Weighted cluster bounds for the t–J model on the CdSO₄ net at n = 3/8

Spin-½ electrons move on an infinite three-dimensional lattice with sites A and B in each cell, and the operators c are projected so that no site is doubly occupied. Each cell's bonds, with the far end's cell offset in brackets, are of two types:
  α: A–B, B–A(0,0,1)
  β: A–A(1,0,0), B–B(0,1,0)
Each site has four bonds.

  H = Σ_bonds [−t T_ij + J(S_i·S_j − (1/4) n_i n_j)],

with T_ij = Σ_σ (c†_iσ c_jσ + h.c.), n_i = n_i↑ + n_i↓ and S_i the spin at i. Here t = 1 and J = 1.5. There are n = 3/8 electrons per site, or 3/4 per cell, and e is the ground-state energy per site. How well do clusters of 2 to 10 sites bound e from below?

Bounds are rounded outwards (lower ones down, upper ones up). Unless stated otherwise, gaps and percentages come from the printed numbers.

Single bonds. Sharing each site's terms equally among its bonds writes H − μ Σ n_i, with μ = −4, as a sum of two-site operators h.
  α, 2 per cell: h = −T_12 + 1.5 S_1·S_2 − 0.375 n_1 n_2 + (n_1 + n_2). With N = 0 to 2 electrons the lowest levels are 0, 0 and 0.5.
  β, 2 per cell: the same h as α.
A cell has ⟨Σ n_i⟩ = 0.75, so e ≥ [2 × (0) + 2 × (0) − 4 × 0.75]/2 = −1.5000.

Upper bounds come from trial states. Uncorrelated sites, filled at random, have energy −27/256. A Fermi sea with one fixed spin direction on each site (a net spin of 0.19 per site) gives e ≤ −0.8182. Separate rods holding 3/4 of the bonds, in matrix-product states of bond dimension 120, give e ≤ −0.8490. A gap is the distance from a lower bound to −0.8490, relative to the energy −27/256 + 0.8490 ≈ 0.7435 gained over the uncorrelated sites.

Anderson's clusters. Averaging a ground state over the lattice's symmetries keeps its energy and gives equivalent terms equal means. All sites are equivalent. So if a cluster operator h has the same total coefficient, for each type of term, as one cell of H − μ Σ n_i, then 2e − 0.75μ = ⟨h⟩, which is at least the lowest level λ of h over all sectors of particle number and Sᶻ. Each bound has its own best μ, and a cluster's means refer to a mixture of the lowest states of h with the right density. The table gives the lower bound on e when each total is shared equally, and when the shares are optimized. Sites are named by position, so B100 is site B of cell (1,0,0).
row | sites | shape | bonds | largest sector | equal weights | optimized | gap | seconds
(a) | A000 B000 B010 | path | 1α 1β | 6 | −1.5313 | −1.4605 | 82% | <0.1
(b) | A000 B000 A010 B010 | path | 2α 1β | 12 | −1.6104 | −1.4233 | 77% | <0.1
(c) | A000 B000 A001 B010 | star | 2α 1β | 12 | −1.6124 | −1.4219 | 77% | <0.1
(d) | A001 B100 A101 B101 A201 | star | 2α 2β | 30 | −1.5739 | −1.4130 | 76% | <0.1
(e) | A000 B000 A001 A100 B100 A101 | 6-ring | 4α 2β | 90 | −1.3966 | −1.3650 | 69% | <0.1
(f) | A000 B000 A010 B010 A011 B020 | tree | 3α 2β | 90 | −1.5503 | −1.3515 | 68% | 0.2
(g) | A000 B000 A001 B010 A100 B100 A101 | 6-ring, one dangling site | 4α 3β | 210 | −1.3320 | −1.3005 | 61% | 0.3
(h) | A000 B000 A001 A010 B010 A011 B020 | tree | 4α 2β | 210 | −1.5469 | −1.3002 | 61% | 0.4
(i) | A000 B000 A010 B010 A100 B100 A110 B110 | 8-ring | 4α 4β | 560 | −1.2861 | −1.2861 | 59% | 0.2
(j) | A011 B100 A110 B110 A111 B111 B120 A211 | tree | 3α 4β | 560 | −1.4801 | −1.2655 | 56% | 0.5
(k) | A000 B000 A001 A100 B100 A101 A200 B200 A201 | two 6-rings | 6α 4β | 1680 | −1.2970 | −1.2254 | 51% | 1
(l) | A011 B011 B101 B110 A111 B111 A112 B121 A211 | tree | 4α 4β | 1680 | −1.4579 | −1.2538 | 54% | 2
(m) | A000 B000 A001 A010 B010 A100 B100 A101 A110 B110 | 6-ring, two 8-rings | 6α 5β | 4200 | −1.2515 | −1.2271 | 51% | 2
(n) | A011 A100 B100 A101 A110 B110 A111 B111 B120 A211 | tree | 5α 4β | 4200 | −1.4846 | −1.2373 | 52% | 4
With equal weights (b), (c), (d), (f), (h), (j), (k), (l) and (n) each lose to some smaller cluster. Optimized, (k) with 9 sites beats every equal-weight row. At equal size, optimized (f) beats (e), (h) beats (g) and (j) beats (i) despite having fewer bonds.

Number the sites as listed, from 1. Row (a) has bonds α 12, β 23. Its optimized weights, at μ = −3.04, round to
  h = −2 T_12 − 2 T_23 + 3 S_1·S_2 + 3 S_2·S_3 − 0.75 n_1 n_2 − 0.75 n_2 n_3 + 1.4 n_1 + 3.27 n_2 + 1.41 n_3.
With 0, 1, 2, … electrons the lowest levels are about 0.00, −0.641, −0.642, 1.58. The proved minimum gives e ≥ [−0.6424 − 3.04 × 0.75]/2 = −1.4612. A separate certificate, not shown, has less rounded coefficients, and its own minimum over all particle numbers gives −1.4605.

Row (e) has bonds α 12 23 45 56, β 14 36. Its optimized weights, at μ = −2.1, round to
  h = −2(T_12 + T_23 + T_45 + T_56)/4 − 2(T_14 + T_36)/2 + 3(S_1·S_2 + S_2·S_3 + S_4·S_5 + S_5·S_6)/4 + 3(S_1·S_4 + S_3·S_6)/2 − 0.75(n_1 n_2 + n_2 n_3 + n_4 n_5 + n_5 n_6)/4 − 0.75(n_1 n_4 + n_3 n_6)/2 + 3.33(n_1 + n_3 + n_4 + n_6)/4 + 0.87(n_2 + n_5)/2.
The levels are about 0.00, −0.63, −1.155, −1.132, −1.154, −0.66, −0.19. The proved minimum gives e ≥ [−1.1551 − 2.1 × 0.75]/2 ≥ −1.3651. A separate certificate with less rounded coefficients gives −1.3650.

Row (f) has bonds α 12 34 45, β 24 46. Its optimized weights, at μ = −1.91, round to
  h = −0.87 T_12 − 1.13(T_34 + T_45)/2 − 1.44 T_24 − 0.56 T_46 + 1.58 S_1·S_2 + 1.42(S_3·S_4 + S_4·S_5)/2 + 2.3 S_2·S_4 + 0.7 S_4·S_6 − 0.44 n_1 n_2 − 0.31(n_3 n_4 + n_4 n_5)/2 − 0.6 n_2 n_4 − 0.15 n_4 n_6 + 0.46 n_1 + 1.55 n_2 − 0.09(n_3 + n_5)/2 + 1.95 n_4 − 0.05 n_6.
The levels are about 0.00, −0.72, −1.270, −1.270, −1.271, −1.15, −0.24. The proved minimum gives e ≥ [−1.2711 − 1.91 × 0.75]/2 = −1.3518. A separate certificate with less rounded coefficients gives −1.3515.

Row (k) has bonds α 12 23 45 56 78 89, β 14 36 47 69. In its certificate, at μ = −2.29, h is the sum over rows of the coefficient times the average of the operators.
operators | equal share | mean at equal shares (uncertified) | optimized coefficient, rounded
T_ij on α bonds, total −2:
  T_12, T_23, T_78, T_89 | 2/3 | 0.36 | −1.4
  T_45, T_56 | 1/3 | 0.40 | −0.6
S_i·S_j on α bonds, total 3:
  S_1·S_2, S_2·S_3, S_7·S_8, S_8·S_9 | 2/3 | −0.02 | 1.84
  S_4·S_5, S_5·S_6 | 1/3 | −0.02 | 1.16
n_i n_j on α bonds, total −0.75:
  n_1 n_2, n_2 n_3, n_7 n_8, n_8 n_9 | 2/3 | 0.05 | −0.8
  n_4 n_5, n_5 n_6 | 1/3 | 0.08 | 0.05
n_i, total 4.58:
  n_1, n_3, n_7, n_9 | 4/9 | 0.42 | 2.14
  n_2, n_8 | 2/9 | 0.17 | 0.84
  n_4, n_6 | 2/9 | 0.57 | 1.47
  n_5 | 1/9 | 0.20 | 0.13
The terms that leave no choice add −2(T_14 + T_36 + T_47 + T_69)/4 + 3(S_1·S_4 + S_3·S_6 + S_4·S_7 + S_6·S_9)/4 − 0.75(n_1 n_4 + n_3 n_6 + n_4 n_7 + n_6 n_9)/4.
The levels are about 0.00, −0.40, −0.733, −0.733, −0.734, −0.703, −0.58, −0.31, 0.14, 0.60. The proved minimum gives e ≥ [−0.7336 − 2.29 × 0.75]/2 ≥ −1.2256. A separate certificate with less rounded coefficients gives −1.2254. Equal weights let ⟨n_4⟩ exceed ⟨n_2⟩ by 0.40, and the optimum brings both to about 0.38.

Reweighting (k) gains 0.0716, or 16% of its gap at equal weights. By the unrounded bounds of separate runs, reweighting only n_i gives 98% of that gain, only n_i n_j gives 2%, only T_ij gives 1% and only S_i·S_j gives 1%. Reweighting all but n_i gives 3%, all but n_i n_j gives 98%, all but T_ij gives over 99% and all but S_i·S_j gives 99%.

The gap 0.3764 of (k) splits among the terms of H by the difference of their uncertified means:
term | coefficient per site | mean in the bound | in the best trial state | part of the gap
T_ij on α bonds | −1 | 0.4984 | 0.4570 | 0.041
T_ij on β bonds | −1 | 0.5002 | 0.2230 | 0.277
S_i·S_j on α bonds | 1.5 | −0.0488 | −0.0428 | 0.009
n_i n_j on α bonds | −0.375 | 0.0964 | 0.1064 | −0.004
S_i·S_j on β bonds | 1.5 | −0.0535 | −0.0131 | 0.061
n_i n_j on β bonds | −0.375 | 0.0990 | 0.1211 | −0.008

Result: −1.2254 ≤ e ≤ −0.8490, a gap of 51%. The lower bound comes from the separate certificate for row (k). The best mean-field energy found, −0.8182, is too high by 0.0308 to 0.4072.